Cluster expansion of a lattice gas on the maple-leaf lattice: how to share the energy among clusters

The infinite maple-leaf lattice consists of the integer points (x, y) with x + 3y not divisible by 7, with metric R² = x² + xy + y². Each site has an occupation n = 0 or 1, and H = Σ V nᵢnⱼ + Σ W nᵢnⱼnₖ − Σ μ nᵢ, counting each pair once, with couplings labelled by symmetry class. W₁ acts on every image of the equilateral triangle (1,0), (0,1), (1,1) (1 per site). W₂ acts on every image of the equilateral triangle (1,0), (2,0), (1,1) (1/3 per site).

class | R² | example | pairs per site
1 | 1 | (1,0) to (2,0) | 1
1′ | 1 | (1,0) to (0,1) | 1
1″ | 1 | (0,1) to (1,1) | 1/2

Bound the ground-state energy per site, E₀, for (V₁, V₁′, V₁″, W₁, W₂, μ) = (3, 3, −2, 1, −1, 6), (4, 1, 1, 1, 1, 11) and (10, 3, −5, −3, 5, 7).

With spatial averages θ = ⟨n⟩, P = ⟨nᵢnⱼ⟩ and T = ⟨nᵢnⱼnₖ⟩, the energy per site is E = V₁P₁ + V₁′P₁′ + (1/2)V₁″P₁″ + W₁T₁ + (1/3)W₂T₂ − μθ. If a cluster's energy ε averages to E over its symmetry images, then E₀ ≥ min ε. Equal shares divide each coefficient by the number of such terms in the cluster. Optimized shares, from a linear program, move weight between terms that are congruent under the lattice's symmetries. Consistent marginals also allow differences of congruent products that are not in H, which average to zero too. Every bound is checked exactly on all states. The clusters need not be nested, and a site's letter also stands for its value.

sites | cluster | terms in θ, P₁, P₁′, P₁″, T₁, T₂ | states up to symmetry
6 | a (2,−1), b (1,0), c (2,0), d (0,1), e (1,1), f (2,1) | 6, 3, 3, 3, 3, 1 | 24
9 | a (1,−1), b (2,−1), c (1,0), d (2,0), e (3,0), f (0,1), g (1,1), k (2,1), l (0,2) | 9, 6, 6, 3, 6, 1 | 176
10 | a (2,−1), b (1,0), c (2,0), d (3,0), e (4,0), f (0,1), g (1,1), k (2,1), l (3,1), m (2,2) | 10, 6, 6, 5, 6, 2 | 528

The 6-site cluster can be checked by hand. The table below lists its states up to symmetry, with their sums of the terms in θ, P₁, P₁′, P₁″, T₁, T₂, and their energies.
For (3, 3, −2, 1, −1, 6), equal shares for (θ, P₁, P₁′, P₁″, T₁, T₂) are (−1, 1, 1, −1/3, 1/3, −1/3), which gives ε₁ ≥ −10/3. Adding (1/2)(a + d + f) − (1/2)(b + c + e), which averages to 0, gives ε₁′ ≥ −17/6.
For (4, 1, 1, 1, 1, 11), equal shares are (−11/6, 4/3, 1/3, 1/6, 1/3, 1/3), which gives ε₂ ≥ −41/6. Adding (a + d + f) − (b + c + e), which averages to 0, gives ε₂′ ≥ −11/2.
For (10, 3, −5, −3, 5, 7), equal shares are (−7/6, 10/3, 1, −5/6, −1, 5/3), which gives ε₃ ≥ −9/2. Adding (7/6)(a + d + f) − (7/6)(b + c + e), which averages to 0, gives ε₃′ ≥ −19/6.

abcdef | sums of its terms | 3ε₁ | 6ε₁′ | 6ε₂ | 6ε₂′ | 6ε₃ | 6ε₃′
000000 | 0, 0, 0, 0, 0, 0 | 0 | 0 | 0 | 0 | 0 | 0
000001 | 1, 0, 0, 0, 0, 0 | −3 | −3 | −11 | −5 | −7 | 0
000010 | 1, 0, 0, 0, 0, 0 | −3 | −9 | −11 | −17 | −7 | −14
000011 | 2, 0, 1, 0, 0, 0 | −3 | −6 | −20 | −20 | −8 | −8
000101 | 2, 0, 0, 0, 0, 0 | −6 | −6 | −22 | −10 | −14 | 0
000110 | 2, 0, 0, 1, 0, 0 | −7 | −14 | −21 | −21 | −19 | −19
000111 | 3, 0, 1, 1, 0, 0 | −7 | −11 | −30 | −24 | −20 | −13
001010 | 2, 1, 0, 0, 0, 0 | −3 | −12 | −14 | −26 | 6 | −8
001011 | 3, 1, 1, 1, 1, 0 | −3 | −9 | −20 | −26 | −6 | −13
001100 | 2, 0, 0, 0, 0, 0 | −6 | −12 | −22 | −22 | −14 | −14
001101 | 3, 0, 0, 1, 0, 0 | −10 | −17 | −32 | −26 | −26 | −19
001110 | 3, 1, 0, 1, 0, 0 | −7 | −17 | −24 | −30 | −6 | −13
001111 | 4, 1, 1, 2, 1, 0 | −7 | −14 | −30 | −30 | −18 | −18
010011 | 3, 1, 1, 0, 0, 0 | −3 | −9 | −23 | −29 | 5 | −2
010101 | 3, 0, 1, 0, 0, 0 | −6 | −9 | −31 | −25 | −15 | −8
010111 | 4, 1, 2, 1, 1, 0 | −3 | −6 | −29 | −29 | −7 | −7
011010 | 3, 3, 0, 0, 0, 1 | −1 | −11 | −7 | −25 | 49 | 28
011011 | 4, 3, 1, 1, 1, 1 | −1 | −8 | −13 | −25 | 37 | 23
011101 | 4, 1, 1, 1, 0, 0 | −7 | −14 | −33 | −33 | −7 | −7
011111 | 5, 3, 2, 2, 2, 1 | −1 | −5 | −19 | −25 | 25 | 18
100101 | 3, 0, 0, 0, 0, 0 | −9 | −9 | −33 | −15 | −21 | 0
100111 | 4, 0, 1, 1, 0, 0 | −10 | −14 | −41 | −29 | −27 | −13
101111 | 5, 1, 2, 2, 1, 0 | −7 | −11 | −39 | −33 | −19 | −12
111111 | 6, 3, 3, 3, 3, 1 | −1 | −2 | −25 | −25 | 13 | 13

For (3, 3, −2, 1, −1, 6), take particles only where 2x − y ≡ 1, 2, 5, 6, 10, 11 mod 14 (12-site cell). Its moments (θ, P₁, P₁′, P₁″, T₁, T₂) are (1/2, 1/6, 0, 1/3, 0, 0), so E₀ ≤ −17/6. The table gives a lowest state of each cluster under equal shares, and its lower bounds. Gaps, in brackets, are relative to the ordering energy (a uniformly random configuration’s energy minus this one’s), −5/3 + 17/6 = 7/6. Consistent marginals gain nothing over optimized shares on these clusters.

sites | lowest state | equal | optimized
6 | 001101 | −10/3 (43%) | −17/6
9 | 011010011 | −19/6 (29%) | −17/6
10 | 1001111001 | −4 (100%) | −17/6

So E₀ = −17/6. On 6 sites equal shares pick 001101, which, averaged over the cluster's symmetries, gives ⟨b⟩ = 1/3 but ⟨a⟩ = 2/3, although these are congruent.

For (4, 1, 1, 1, 1, 11), take vacancies only where x − y ≡ 0 mod 3 (18-site cell). Its moments are (2/3, 1/3, 1/3, 1/3, 0, 0), so E₀ ≤ −11/2. Gaps, in brackets, are relative to the ordering energy, −95/24 + 11/2 = 37/24. Consistent marginals gain nothing over optimized shares on these clusters.

sites | lowest state | equal | optimized
6 | 100111 | −41/6 (86%) | −11/2
9 | 110011111 | −53/9 (25%) | −11/2
10 | 1001111101 | −13/2 (65%) | −11/2

So E₀ = −11/2.

For (10, 3, −5, −3, 5, 7), take particles only where 2x − y ≡ 2, 5 mod 7 (6-site cell). Its moments are (1/3, 0, 0, 1/3, 0, 0), so E₀ ≤ −19/6. Gaps, in brackets, are relative to the ordering energy, −25/24 + 19/6 = 17/8. Consistent marginals gain nothing over optimized shares on these clusters.

sites | lowest state | equal | optimized
6 | 100111 | −9/2 (63%) | −19/6
9 | 010011100 | −71/18 (37%) | −19/6
10 | 1001111001 | −26/5 (96%) | −19/6

So E₀ = −19/6.

The linear programs for the two largest clusters took 0.07 s on 9 sites and 0.2 s on 10 sites.